Glauber dynamics of a lattice gas on the star lattice 3.12.12

Every site of the star lattice 3.12.12 (each site has 2 triangle bonds and 1 linking bond) has a particle (●) or none (○). A configuration's weight has a factor 3 per triangle bond with both ends occupied, 0 per linking bond with both ends occupied and 1/3 per particle. At rate 1 each site is redrawn given the rest. Bound the generator's least nonzero decay rate Δ, for all large periodic systems whose sides are multiples of 6 cells.

All bounds and ranges are rounded outwards (lower limits down, upper ones up). The percentage width comes from the printed bounds.

Dobrushin's bound. A one-site difference between two coupled copies heals at rate 1. It spreads to a neighbour no faster than its influence, the total variation by which it changes that neighbour's law. So Δ ≥ 1 − Σ influence. Throughout, outside neighbours are treated as independent, even if shared or adjacent, which only adds cases. A site's law, as one neighbour (the partner) changes, with one row for each value of its odds:
other neighbours | odds ●:○ without the partner | P(●) if the partner is ●, ○ | influence
triangle bond:
triangle ●, linking ● | 0:1 | 0, 0 | 0
triangle ●, linking ○ | 1:1 | 3/4, 1/2 | 1/4
triangle ○, linking ○ | 1:3 | 1/2, 1/4 | 1/4
linking bond:
triangle ●● | 3:1 | 0, 3/4 | 3/4
triangle ●○ | 1:1 | 0, 1/2 | 1/2
triangle ○○ | 1:3 | 0, 1/4 | 1/4
Here 1 − (2·1/4 + 1·3/4) is −1/4, so it fails.

Pairs. Minus the generator is a sum H of projectors hₓ = 1 − (conditional average over site x), which commute unless adjacent, so H² ≥ H + Σ{h,h′} over bonds. Also {h,h′} ≥ −c(h + h′), with c the two sites' maximal correlation given the rest. The largest distinct values:
bond | their odds without each other | joint weights | c²
triangle | 1:1, 1:1 | [[3,1], [1,1]] | 2²/(4·2·4·2) = 1/16
linking | 3:1, 3:1 | [[0,3], [3,1]] | 9²/(3·4·3·4) = 9/16
So the largest c on each bond equals the largest influence, and this gains nothing on Dobrushin.

Clusters. A semidefinite program shares the products in H² among the bonds and the connected sets of k sites, so that each set's Σb{h,h′} + Σah is ≥ 0 for every boundary. Then Δ ≥ 1 − Σa, summed over the sets that contain a site.
k | shapes | boundary cases | Δ ≥ (each a constant) | Δ ≥ (each a depends on the neighbours) | unknowns in the latter | seconds
2 | 2 | 11 | fails (≈ −0.25) | fails (≈ −0.048) | 7 | 0.01
3 | 2 | 32 | fails (≈ −0.054) | 0.106 | 25 | 0.04
4 | 3 | 62 | 0.0662 | 0.181 | 44 | 0.1
5 | 3 | 113 | 0.161 | 0.196 | 74 | 0.7
Without the positive products of non-neighbours, k = 5 gives 0.0143.

Upper bound. Δ ≤ ⟨H²⟩/⟨H⟩ for any test function. Take Σεₓuₓ, with u = 1, 0 on ●, ○ and ε changing sign across linking bonds only. With dₓ = hₓuₓ, the ratio is 1 + 2Σ_bonds Re(ε*ε′)⟨dd′⟩/Σ_sites |ε|²⟨d²⟩. Each average lies between its extremes over all boundary conditions of a surrounding patch:
patch | ⟨d²⟩ | ⟨dd′⟩ triangle | ⟨dd′⟩ linking | Δ ≤
6 sites (0.01 s) | 0.065 to 0.176 | −0.0376 to −0.0061 | 0.0374 to 0.0579 | 0.719
10 sites (0.01 s) | 0.123 to 0.176 | −0.0376 to −0.0197 | 0.0443 to 0.0543 | 0.525
14 sites (0.03 s) | 0.136 to 0.165 | −0.0353 to −0.0222 | 0.0468 to 0.0543 | 0.448
20 sites (1 s) | 0.138 to 0.159 | −0.0318 to −0.024 | 0.05 to 0.0541 | 0.384
Per cell, the last is 1 + (−12·0.024 − 6·0.05)/(6·0.159). So 0.196 ≤ Δ ≤ 0.384, a width of 49% of the upper bound.